Spin-polarized electrons in the n = 0 Landau level at ν = 4/5 with Thomas–Fermi repulsion: bounds in the thermodynamic limit

Spin-polarized electrons are restricted to the n = 0 Landau level of the infinite plane, at filling ν = 4/5. In units of the magnetic length ℓ and e²/ℓ, the potential's Fourier transform is 2πf(q)/q with f = q/(2 + q), the level's form factor is F(q) exp(−q²/4) with F = 1, and a uniform background cancels the q = 0 term. Bound e, the least energy per particle of a translation-invariant state.

Bounds are rounded outwards (lower ones down, upper ones up). Gaps come from the printed numbers.

A full level has the exchange energy −X, with X = ½∫ f F² exp(−q²/2) dq ≈ 0.1597924 (rounded up), and uniform Hartree–Fock has e₀ = −νX ≈ −0.127834. Fourier components b_G of the local filling add Σ b_G² U(G)/(2ν), where U is the direct minus the exchange potential. These periodic states (the crystals are triangular), averaged over translations, bound e from above. Each shows its first shells with |b_G| > 0.002, with U at the unrounded G, and r collects the other shells and the rounding.
Stripes of wave number 1.45, G ≈ 1.45, 2.90, 4.35: e₀ + (5/8)·[2·0.187²·(−0.036) + 2·0.151²·(−0.015) + 2·0.101²·(−0.004) + r] ≤ −0.129882, with r ≈ 6×10⁻⁶.
Hole crystal, G ≈ 1.20, 2.09, 2.41: e₀ + (5/8)·[6·0.139²·(−0.026) + 6·0.067²·(−0.032) + 6·0.047²·(−0.025) + r] ≤ −0.130501, with r ≈ −6×10⁻⁵.
Two-hole bubbles, G ≈ 0.85, 1.48, 1.70: e₀ + (5/8)·[6·0.137²·0.007 + 6·0.053²·(−0.036) + 6·0.027²·(−0.038) + r] ≤ −0.128, with r ≈ −0.0004.
Three-hole bubbles, G ≈ 0.70, 1.20, 1.39: e₀ + (5/8)·[6·0.136²·0.030 + 6·0.050²·(−0.026) + 6·0.023²·(−0.034) + r] ≤ −0.126, with r ≈ −0.0006.

The pair projector on relative angular momentum m has the Fourier transform 4π L_m(q²) exp(−q²/2), with Laguerre's L_m. A positive-definite interaction costs at least its Hartree energy less its self-energy, which for that projector is ν − (−1)^m per particle. Pairs with even m don't occur, so their energies can be changed freely, and the others can be lowered. So add any pair energies w_m with w_m ≤ 0 for odd m and P(q) = f F² + 2q Σ w_m L_m(q²) ≥ 0 for q ≥ 0. As hole pairs can't be negative, the number of pairs per particle at each odd m is also at least 2(2ν − 1)/ν = 3/2. Then e ≥ −X − (1/5) Σ_even w_m + (3/10) Σ_odd w_m.
With w₀, …, w₂ = −0.1581, −0.01232, 0, Σ w_m L_m(x) = −0.17042 + 0.01232 x, at x = q². An exact root count shows P ≥ 0, with a local minimum of 1.2×10⁻⁶ at q ≈ 1.58. So e ≥ −0.1597924 + (−1/5)·(−0.1581) + (3/10)·(−0.01232) ≥ −0.131869.
With w₀, …, w₆ = −0.17011, −0.01842, −0.00513, −0.00177, −0.00056, −0.00015, 0.00001, Σ w_m L_m(x) = −0.19613 + 0.03692 x − 0.01515 x²/2! + 0.00531 x³/3! − 0.00116 x⁴/4! + 0.00009 x⁵/5! + 0.00001 x⁶/6!, at x = q². An exact root count shows P ≥ 0, with local minima of 9.5×10⁻⁶ at q ≈ 1.24, 0.00012 at q ≈ 2.37 and 0.016 at q ≈ 3.63. So e ≥ −0.1597924 + (−1/5)·(−0.17579) + (3/10)·(−0.02034) ≥ −0.130737.

The table gives nearly the best such bound, with w_m to six places, as more m are used, so its rows are separate certificates that can beat the more coarsely rounded working above. It also describes the dual optimum (uncertified): the rings where P = 0, which carry all its structure factor, and its pairs per particle in each channel, which would be 8/5 without correlations.
m ≤ | e ≥ | gap | first rings, q | pairs, m = 1, 3, … | time
0 | −0.159793 | 1098% | – | – | 0.1 s
2 | −0.131869 | 51% | 1.58 | 1.50 | 0.3 s
4 | −0.130882 | 14% | 1.32, 2.75 | 1.50, 1.50 | 0.3 s
6 | −0.130728 | 8.5% | 1.24, 2.38, 3.71 | 1.50, 1.50, 1.50 | 0.2 s
8 | −0.130707 | 7.7% | 1.22, 2.27, 3.38 | 1.50, 1.50, 1.50, 1.50 | 0.3 s
12 | −0.130707 | 7.7% | 1.22, 2.26, 3.36 | 1.50, 1.50, 1.50, 1.51 | 0.3 s
20 | −0.130707 | 7.7% | 1.21, 2.17, 2.66 | 1.50, 1.50, 1.50, 1.60 | 0.7 s
32 | −0.130702 | 7.5% | 1.20, 2.05, 2.41 | 1.50, 1.50, 1.50, 1.62 | 2 s
So −0.130702 ≤ e ≤ −0.130501, with the lower bound from the row m ≤ 32, whose own certificate isn't printed. Gaps are shares of e₀ − (−0.130501) = 0.002667, and include the trial state's error.

Other fillings, with m ≤ 20:
ν | e ≥ | e ≤ | best state tried
1/6 | −0.036715 | −0.036249 | electron crystal
1/4 | −0.053215 | −0.051604 | electron crystal
1/3 | −0.068665 | −0.065059 | electron crystal
2/5 | −0.080294 | −0.074805 | electron crystal
1/2 | −0.096359 | −0.088543 | electron crystal